Ground-state bootstrap of a double well coupled to a harmonic mode

On the whole of ℝ², with ħ = 1, H = 0.5p_x² + 0.125p_y² + V and
  V = 0.5(x² − 2)² + 0.25y² + 3x²y².
Bound the ground energy E₀ on both sides.

Bounds, including derived ones, are rounded outwards (lower ones down, upper ones up). Widths, growth factors and percentages come from the printed numbers.

Expanded, V = 0.5x⁴ + 3x²y² − 2x² + 0.25y² + 2. The ground state is invariant under y → −y and x → −x. The partial derivatives of V are
  V_x = 2x³ + 6xy² − 4x
  V_y = 6x²y + 0.5y
Stationarity, ⟨[H, O]⟩ = 0, gives
  O = xp_x: ⟨p_x²⟩ = 2⟨x⁴⟩ + 6⟨x²y²⟩ − 4⟨x²⟩
  O = yp_y: ⟨p_y²⟩ = 24⟨x²y²⟩ + 2⟨y²⟩
So E₀ = ⟨ε⟩, with ε = 1.5x⁴ + 9x²y² − 4x² + 0.5y² + 2.

Every state has ⟨O†O⟩ ≥ 0, and the ground state also has ⟨O†[H, O]⟩ ≥ 0, as O cannot lower its energy. For O = ∂_x + W, with a polynomial W, these are ⟨P⟩ ≥ 0 and ⟨N⟩ ≥ 0, where
  P = xV_x + W² − W_x, N = ½V_xx − 2WV_x + 0.5W_x² + 0.125W_y², and likewise in the other variables, with their own ⟨p²⟩ from above as the first term of P.

From below:
  O = ∂_x + 0.2x: P₁ = 2x⁴ + 6x²y² − 3.96x² − 0.2
  O = ∂_y + 1.4y: P₂ = 24x²y² + 3.96y² − 1.4
  ε − 0.5P₁ − 0.125P₂ = 0.5x⁴ + 3x²y² − 2.02x² + 0.005y² + 2.275
This equals 0.2 + 0.005y² + 3x²y² + vᵀGv, where the positive pivots of G's Gaussian elimination show that it is a sum of squares:
  v = (x², 1), G = [0.5, −1.01; −1.01, 2.075], pivots ≈ 0.50, 0.035
Hence E₀ ≥ 0.2.

From above:
  O = ∂_x + 2.8x: N₃ = −11.2x⁴ − 33.6x²y² + 25.4x² + 3y² + 1.92
  O = ∂_y + 4.6y: N₄ = −55.2x²y² + 3x² − 4.6y² + 2.895
  −ε − 0.134N₃ − 0.198N₄ = 0.0008x⁴ + 6.432x²y² + 0.0024x² + 0.0088y² − 2.83049
This equals −2.87 + 0.0088y² + 6.432x²y² + vᵀGv:
  v = (x², 1), G = [0.0008, 0.0012; 0.0012, 0.03951], pivots ≈ 8.0×10⁻⁴, 0.038
Hence E₀ ≤ 2.87.

From below:
  O = ∂_x − 1.1x + 0.6x³ + 0.6xy²: P₅ = 0.36x⁶ + 0.72x⁴y² + 0.36x²y⁴ + 0.68x⁴ + 4.68x²y² − 4.59x² − 0.6y² + 1.1
  O = ∂_x − 1.1x + 0.6x³ + 0.3xy²: N₆ = −2.4x⁶ − 8.4x⁴y² − 3.6x²y⁴ + 10.82x⁴ + 16.185x²y² + 0.045y⁴ − 7.78x² + 2.67y² − 1.395
  O = ∂_y + 1.5y + 2.4x²y: P₇ = 5.76x⁴y² + 31.2x²y² − 2.4x² + 4.25y² − 1.5
  O = ∂_y + 1.8y + 2.1x²y + 0.4y³: N₈ = −25.2x⁴y² − 4.8x²y⁴ + 0.55125x⁴ − 14.25x²y² − 0.22y⁴ + 3.945x² − 1.26y² + 0.655
  ε − 0.646P₅ − 0.097N₆ − 0.152P₇ − 0.0209N₈ = 0.00024x⁶ + 0.00084x⁴y² + 0.21696x²y⁴ − 0.000341125x⁴ − 0.0378x²y² + 0.000233y⁴ + 0.0021495x² + 0.008944y² + 1.6390255
This equals 1.634 + 0.009y² + Σ vᵀGv:
  v = (y², 1), G = [0.000233, −0.000028; −0.000028, 0.0050255], pivots ≈ 2.3×10⁻⁴, 0.0050
  v = (xy², x³, x), G = [0.21696, 0.00042, −0.0189; 0.00042, 0.00024, −0.0001705625; −0.0189, −0.0001705625, 0.0021495], pivots ≈ 0.22, 2.4×10⁻⁴, 4.3×10⁻⁴
Hence E₀ ≥ 1.634.

Give weight 1 to x and y and weight 2 to each momentum. Both conditions, for all O up to a total weight, and stationarity, for products of two such O, form a semidefinite program in the moments. Its least and greatest ⟨H⟩ bound E₀, and its duals are checked exactly. The width between the bounds is relative to the zero-point energy, E₀ − min V ≈ 1.81.

constraints | free moments | lower | upper | width | seconds
⟨V⟩ with position moments only | 5 | 0 | none | — | 0.09
weight 2, without ⟨O†[H, O]⟩ ≥ 0 | 5 | 0.23 | none | — | 0.1
weight 2 (8 operators) | 5 | 0.23 | 2.82 | 1.4 | 0.2
weight 3 (16 operators) | 10 | 1.70 | 2.15 | 0.25 | 0.2
weight 4 (30 operators) | 16 | 1.8103 | 1.94 | 0.072 | 0.3
weight 5 (50 operators) | 25 | 1.812278 | 1.8167 | 0.0024 | 0.7
weight 6 (80 operators) | 35 | 1.8123218 | 1.812363 | 2.3×10⁻⁵ | 2
weight 7 (120 operators) | 49 | 1.81232321 | 1.81232339 | 9.9×10⁻⁸ | 6

Trial states give E₀ ≤ 1.846 (Hartree product) and E₀ ≤ 1.81232327 (44 oscillator states a variable). The bootstrap's upper bound passes the first at weight 5.

With constraints left out at weight 5, each bound's distance from the opposite end of the best interval, [1.81232321, 1.81232327], grows by the factor in brackets:

restriction | lower | upper
no product of two momenta | 1.8104 (×42) | 1.93 (×27)
⟨O†[H, O]⟩ ≥ 0 only to weight 4, stationarity kept | 1.8103 (×45) | 1.94 (×29)
⟨O†O⟩ only to weight 4 | 1.81200 (×7.1) | 1.877 (×15)
no O of weight 5 acts on x | 1.8104 (×42) | 1.94 (×29)
no O of weight 5 acts on y | 1.8107 (×36) | 1.890 (×18)

The same constraints bound other means. The further columns are uncertified.

mean of | certified at weight 5 | a loose optimum at weight 2, without ⟨O†[H, O]⟩ ≥ 0 | Hartree product state
x² | [1.0742, 1.0806] | 2.03 | 1.07
y² | [0.10930, 0.10969] | 0.35 | 0.095
x²y² | [0.09252, 0.09288] | 0 within 10⁻⁴ | 0.10
x⁴ | [2.148, 2.166] | 4.12 | 2.12
p_x² | [0.554, 0.567] | 0.12 | 0.55

The covariance of x² and y² is in [−0.0261, −0.0245], so they are anticorrelated. A Gaussian with variances 0.65 and 0.12 gives E₀ ≤ 2.051, above the best upper bound by 13% of the zero-point energy. The harmonic approximation min V + ½Σω, with min V ≈ 0 and ω ≈ 1.77, 2.83, gives 2.3, which is provably too high.